A Delsarte–Yudin test of an eigenspace embedding of the Hall–Janko graph as a ground state of 1/(r² + 2) on S³⁵

N = 100 classical particles lie on the unit sphere in ℝ³⁶, and r is the chord between two. The energy E sums 1/(r² + 2) over all 4950 pairs, and E₀ is its minimum. The candidate is the vertices of the Hall–Janko graph, which is distance-regular with intersection array {36, 21; 1, 12}, projected on the eigenspace 6 of its adjacency matrix and normalized.

Bounds are rounded outwards (lower ones down, upper ones up). Unlike other decimals, differences from a bound (also as percentages) use its printed value.

A vertex has 36, 63 others at graph distances 1, 2. The eigenvalue equation for the inner products t_i at distance i reads 36t₁ = 6, 1 + 14t₁ + 21t₂ = 6t₁, so they are 1/6, −1/9. Their squares sum to 25/9 over all vertices, which confirms the dimension 100/(25/9) = 36.

With t = x·y = 1 − r²/2, a pair has f(t) = 1/(4 − 2t). The zonal polynomials of S³⁵ are P₁ = t, P₂ = (36t² − 1)/35, P₃ = (38t³ − 3t)/35, P₄ = (1520t⁴ − 228t² + 3)/1295, … Decimals are calculated from unrounded values, and then rounded.
t | partners n | f | P₂ | P₃ | P₄
−1/9 | 63 | 9/38 | −1/63 | 41/5103 | 547/1699299
1/6 | 36 | 3/11 | 0 | −1/108 | −5/2997
So E/N = ½ Σ n f = 10341/836. The candidate's structure factors S_k = 1 + Σ n P_k are S₁ = 0, S₂ = 0, S₃ = 95/81, S₄ = 700/729, so it's a 2-design. Any configuration's S_k are sums of squares, and for h = Σ c_k P_k,
2E/N = 100c₀ − h(1) + Σ n (f − h) + Σ_(k≥1) c_k S_k.
A bound needs h ≤ f and c₁, c₂, … ≥ 0.

Interpolating f at its own −1/9, −1/9, 1/6, 1/6 gives Newton coefficients 9/38, 81/722, 243/3971, 1458/43681, and h = 21993/87362 + 0.1275979 P₁ + (5355/87362) P₂ + (25515/829939) P₃. It proves E₀/N ≥ 12.3515, and misses the candidate by (c₃S₃)/2 ≈ 0.018.

In an ideal 3-design, the 99 partners would have Σt = −1, Σt² = 16/9, Σt³ = −1. Gauss quadrature puts them at the roots of 81t² + 45t − 1, that is at −0.577, 0.0214, with weights 5.21, 93.79. Let h touch f nearby. The divided differences of f at −1/2, −1/2, 0, 0 are
order 0: 1/5, 1/5, 1/4, 1/4
order 1: 2/25, 1/10, 1/8
order 2: 1/25, 1/20
order 3: 1/50
Newton's products expand as
t + 1/2 = 1/2 + P₁
(t + 1/2)² = 5/18 + P₁ + (35/36) P₂
(t + 1/2)²t = 1/36 + (25/76) P₁ + (35/36) P₂ + (35/38) P₃
So h = 151/600 + (481/3800) P₁ + (7/120) P₂ + (7/380) P₃. The slack f − h = (1/50)(t + 1/2)²t²/(2 − t) is nonnegative on [−1, 1). Hence E₀/N ≥ (100c₀ − h(1))/2 = (100 × 151/600 − 91/200)/2, and
12.3558 ≤ E₀/N ≤ 12.3697.

These bounds differ by 0.0139, which is 15% of the 0.0931 saved over random positions. Of the slack, 4.0% comes from t = −1/9, 17.6% from t = 1/6 and 78.4% from S₃. The candidate is not a ground state: numerical descent reaches a verified E/N ≤ 12.3576, which is below the candidate's E/N by 0.0120, or 86% of the gap. So 12.3558 ≤ E₀/N ≤ 12.3576.

Lower degrees give 12.312 (degree 1, contacts at −0.01) and 12.349 (degree 2, contacts at −1, 0.008).